Closed-form bounds for a benzenoid C₃₄H₂₀ hydrocarbon of eight rings in the Hubbard model

The molecule is C₃₄H₂₀, with the SMILES c1ccc2cc3cc4cc5c(ccc6cc7cc8ccccc8cc7cc65)cc4cc3cc2c1. Its 34 carbons, numbered in that order, have one π orbital each, and the 41 bonds are 1–2–…–27, 28–29–…–34, 1–34, 4–33, 6–31, 8–29, 10–27, 11–28, 14–27, 16–25 and 18–23. The Hamiltonian is H = −t Σ hᵢⱼ + U Σ nᵢ↑nᵢ↓, where hᵢⱼ = Σσ (c†ᵢσ cⱼσ + h.c.) hops along a bond. Here t = 1 and U = 8, so energies are in units of t.

We bracket E₀, the lowest energy of this finite lattice model with 34 π electrons, from the bond graph and its spectrum. Working figures are rounded, while bounds come from interval arithmetic.

Bounds are rounded outwards (lower ones down, upper ones up), and working figures to the nearest. Gaps and percentages come from the printed bounds.

The graph is bipartite, with the 17 atoms 1, 3, 5, 7, 9, 11, 13, 15, 17, 19, 21, 23, 25, 27, 29, 31 and 33 on one sublattice and 17 on the other, so by Lieb's theorem the ground state has spin 0. Its adjacency matrix A has no zero eigenvalues, and the eigenvalues are ±x, where y = x² solves y¹⁷ − 41y¹⁶ + 758y¹⁵ − … − 441 = 0. So x = 2.54652, 2.44059, 2.30324, 2.10095, 1.86655, 1.62873, 1.52330, 1.44876, 1.36139, 1.27591, 1.14862, 1.07738, 1, 0.84023, 0.65767, 0.34578 and 0.25339. Dropping the repulsion gives E₀ ≥ −2Σx ≥ −47.639.

At half filling the repulsion equals 4Σ(nᵢ − 1)². Give each atom all of its repulsion and half of each hop. Its d neighbours act as one orbital with hopping √d/2, so that star's lowest energy is 2 − √(4 + d). With 20 of degree 2 and 14 of degree 3, E₀ ≥ −20×0.4495 − 14×0.6458 = −18.0312.

Langer and Mattis's bound splits H − 68 by spin, into two copies of Tσ + 2Σsᵢ(nᵢσ − ½), where Tσ is one spin's hopping and sᵢ = 2nᵢ,−σ − 1 = ±1 is conserved. With s the diagonal matrix of those signs, each is at least −½tr√(A² + 4 − 2(As + sA)). Changing sign on one sublattice reverses only the last term, so by concavity it can be dropped:
E₀ ≥ 68 − tr√(A² + 4) ≈ 68 − 2(3.2380 + 3.1554 + 3.0504 + 2.9007 + 2.7357 + 2.5793 + 2.5140 + 2.4696 + 2.4194 + 2.3723 + 2.3064 + 2.2717 + 2.2361 + 2.1693 + 2.1054 + 2.0297 + 2.0160) = −17.1388, and the certified bound is E₀ ≥ −17.139.

For upper bounds, let the two spins fill the negative levels of −A with opposite staggered potentials ±Δ. At Δ = 3.7, with ω = √(x² + Δ²), each eigenvalue ±x contributes −x²/ω to the hopping energy and Δ/ω to the total staggered moment.

x | eigenvalues | ω | x²/ω | Δ/ω
2.54652 | 2 | 4.49163 | 1.44374 | 0.82375
2.44059 | 2 | 4.43243 | 1.34384 | 0.83476
2.30324 | 2 | 4.35832 | 1.21719 | 0.84895
2.10095 | 2 | 4.25488 | 1.03739 | 0.86959
1.86655 | 2 | 4.14415 | 0.84071 | 0.89282
1.62873 | 2 | 4.04262 | 0.65620 | 0.91525
1.52330 | 2 | 4.00131 | 0.57992 | 0.92470
1.44876 | 2 | 3.97353 | 0.52822 | 0.93116
1.36139 | 2 | 3.94251 | 0.47010 | 0.93849
1.27591 | 2 | 3.91381 | 0.41595 | 0.94537
1.14862 | 2 | 3.87419 | 0.34054 | 0.95504
1.07738 | 2 | 3.85367 | 0.30121 | 0.96012
1.00000 | 2 | 3.83275 | 0.26091 | 0.96536
0.84023 | 2 | 3.79420 | 0.18607 | 0.97517
0.65767 | 2 | 3.75800 | 0.11510 | 0.98457
0.34578 | 2 | 3.71612 | 0.03217 | 0.99566
0.25339 | 2 | 3.70867 | 0.01731 | 0.99766

The hopping energy is −19.57314, and the moment per atom is m = 0.926966. Each atom's double occupancy is (1 − mᵢ²)/4, and uneven moments only lower the total, so this spin-density wave's repulsion is at most 68(1 − m²) ≈ 9.56991, and E₀ ≤ −10.003. A self-consistent unrestricted determinant reaches −10.016, with |n↑ − n↓| = 0.94 (1, 2, 3, 5, 7, 9, 12, 13, 15, 17, 19, 20, 21, 22, 24, 26, 28, 30, 32, 34) and 0.91 (4, 6, 8, 10, 11, 14, 16, 18, 23, 25, 27, 29, 31, 33) on the atoms in brackets.

A product of singlets puts the six-electron ground state on the hexagons {1, 2, 3, 4, 33, 34}, {6, 7, 8, 29, 30, 31}, {14, 15, 16, 25, 26, 27} and {18, 19, 20, 21, 22, 23} (at most −2.0481 each) and the two-electron one on 9–10, 11–28 and 12–13 (4 − √20 = −0.4721 each), and leaves one electron on each of atoms 5, 17, 24 and 32. The other 14 bonds average to zero, so E₀ ≤ −9.608.

With the unrestricted determinant, −17.139 ≤ E₀ ≤ −10.016, a gap of 71% of that state's binding energy from separate atoms. The ground state is also a trial state at any other U′, with energy E₀ + (U′ − 8)D, where D = Σ⟨nᵢ↑nᵢ↓⟩. Langer and Mattis's bound is −29.911 at U′ = 3 and −5.947 at U′ = 27, so (−5.947 + 10.016)/19 ≤ D ≤ (−10.016 + 29.911)/5. The mean double occupancy D/34 therefore lies between 0.006 and 0.118.